Lehmann's bounds on two ¹Σ⁺ levels of He₂H³⁺ (line, R = 0.8 bohr)

Two electrons move in the continuum around fixed nuclei: He(1), He(2) and H lie on a line in that order, with spacing R, where R = 0.8. In atomic units Ĥ = h₁ + h₂ + 1/r₁₂, with h = −∇²/2 − 2/r_He(1) − 2/r_He(2) − 1/r_H. Energies omit the nuclear repulsion, 2/0.8 + 4/0.8 + 2/1.6 = 8.75. The point group is C∞v, of whose rotations about the z axis only multiples of 45° are used to sort the states. In the sector ¹Σ⁺ (totally symmetric), the levels are E₀ ≤ E₁ ≤ …, with each multiplet counted once. Enclose the lowest few together.

Energy bounds are rounded outwards (lower ones and ρ down, upper ones up), and certified gaps are rounded up. The height above E₀ and its percentage come from the printed bounds.

The states of h below −0.61 are counted by the eigenvalues above 1 of its Birman–Schwinger kernel. Expanding that in 1950 Sturmians, with a bound on the rest, shows that eigenvalue number 31 is at most 0.949, so there are only 30: 10×σ + 6×π + 3×δ + φ. Gaussian orbitals |i⟩ approximate those, and 3×σ + 2×π more allow for correlation. Bounds on their residuals prove h ≥ Σ eᵢ|i⟩⟨i| − 0.61(1 − P), where P projects on all 37. These are the main ones used below, with their radius about the centre of charge, their mean inverse distance from each kind of centre (which shows where they sit) and their e:

orbital | √⟨r²⟩ | ⟨1/r_He(1)⟩ | ⟨1/r_He(2)⟩ | ⟨1/r_H⟩ | e
1σ | 0.704 | 1.71 | 2.11 | 1.01 | −5.794
2σ | 1.07 | 1.55 | 1.30 | 1.22 | −3.621
3σ | 1.80 | 0.71 | 0.96 | 0.79 | −2.182
4σ | 2.0 | 0.75 | 0.65 | 0.75 | −1.628
5σ | 2.6 | 0.57 | 0.53 | 0.51 | −1.436
6σ | 3.6 | 0.37 | 0.45 | 0.39 | −1.084

Without repulsion a configuration has its bare energy, the sum of its e. A state with an electron outside P is only known to lie above −5.794 − 0.61 = −6.404, a ceiling on every bound from these orbitals. Bazley's projection restores part of the repulsion: by Cauchy–Schwarz, 1/r₁₂ is at least the operator that is (Q r₁₂ Q)⁻¹ on a set Q of configurations and 0 elsewhere, so that replacement lowers every level.

Alone in Q, a configuration is lifted by 1/⟨r₁₂⟩, which is less than its true ⟨1/r₁₂⟩, while the others stay at their bare energies. The lowest few are:

sector | configuration | bare | ⟨r₁₂⟩ | bare + 1/⟨r₁₂⟩ | ⟨1/r₁₂⟩
¹Σ⁺ | (1σ)² | −5.794 − 5.794 = −11.588 | 0.8955 | −10.47 | 1.47
¹Σ⁺ | 1σ 2σ | −5.794 − 3.621 = −9.415 | 0.9758 | −8.39 | 1.39
¹Σ⁺ | 1σ 3σ | −5.794 − 2.182 = −7.976 | 1.766 | −7.41 | 0.836
¹Σ⁺ | 1σ 4σ | −5.794 − 1.628 = −7.422 | 1.975 | −6.92 | 0.671
¹Σ⁺ | (2σ)² | −3.621 − 3.621 = −7.242 | 1.353 | −6.50 | 1.05
¹Σ⁺ | 1σ 5σ | −5.794 − 1.436 = −7.230 | 2.478 | −6.83 | 0.535
¹Σ⁺ | 1σ 6σ | −5.794 − 1.084 = −6.878 | 3.476 | −6.59 | 0.409

That projection supplies a ρ ≤ Eₙ. Take the lowest n Ritz functions ψ of K correlated Gaussians, with upper bounds λ and residuals r = (Ĥ − λ)ψ. If their matrix of (Ĥ − x)(Ĥ − ρ) has k negative eigenvalues, then at least k levels lie between x and ρ, so Eₙ₋ₖ > x. That is Lehmann's bound. Even with half its kinetic energy, h is certified to stay above −8.2. So with T the electrons' kinetic energy and any s > 0, Ĥ + c ≥ (T + s)/2 for c = 16.4 + s/2. Dividing the product by Ĥ + c gives a weighted bound, in which (ρ + c)μ takes the place of ‖r‖² when x is near λ, for a certified μ ≥ 2⟨r|(T + s)⁻¹|r⟩. For comparison, "one by one" estimates the gap from applying that to single functions from the top down, each taking as its ρ the better of the result for the level above and Bazley's bound on it.

¹Σ⁺ has 13·14/2 (σ⊗σ) + 8·9/2 (π⊗π) + 3·4/2 (δ⊗δ) + 1·2/2 (φ⊗φ) = 134 configurations. With Q made from the lowest orbitals:

orbitals | size of Q | E₀ ≥ | E₁ ≥ | E₂ ≥
1 | 1 | −10.472 | −9.415 | −7.976
2 | 3 | −10.444 | −8.390 | −7.976
4 | 4 | −10.435 | −8.390 | −7.976
5 | 7 | −10.400 | −8.388 | −7.422
7 | 16 | −10.395 | −8.349 | −7.357
13 | 22 | −10.391 | −8.345 | −7.357
18 | 47 | −10.382 | −8.339 | −7.336
30 | 83 | −10.376 | −8.332 | −7.329
33 | 101 | −10.370 | −8.300 | −7.327
37 | 134 | −10.294 | −8.244 | −7.273

Take n = 2, ρ = −7.273, s = 5 and c = 18.9. In brackets is each Ritz value's gap to its weighted lower bound, with both rounded outwards:

K | λ₀ | λ₁ | seconds
8 | −10.124 (0.791) | −8.035 (2.433) | 0.2
16 | −10.191 (0.211) | −8.123 (0.959) | 0.3
32 | −10.209 (0.053) | −8.157 (0.224) | 0.7
64 | −10.2142 (0.0074) | −8.164 (0.044) | 1.9
128 | −10.21491 (0.00090) | −8.1658 (0.0040) | 7.0
256 | −10.214995 (0.000080) | −8.16593 (0.00044) | 26

At K = 256, the certified gaps compare with the estimates from the matrix's diagonal alone:

level | ‖r‖²/(ρ − λ) | unweighted gap | μ(ρ + c)/(ρ − λ) | weighted gap | one by one
E₀ | 0.296/2.941995 ≈ 0.10 | 0.11 | 2.01×10⁻⁵·11.627/2.941995 ≈ 7.9×10⁻⁵ | 0.000080 | 0.00011
E₁ | 0.308/0.89293 ≈ 0.34 | 0.35 | 3.30×10⁻⁵·11.627/0.89293 ≈ 0.00043 | 0.00044 | 0.00043

level | leading configurations (uncertified) | best enclosure | height above E₀
E₀ | (1σ)² 98% | [−10.215075, −10.214995] | —
E₁ | 1σ 2σ 94% | [−8.16637, −8.16593] | [2.048625, 2.049145] (±0.013%)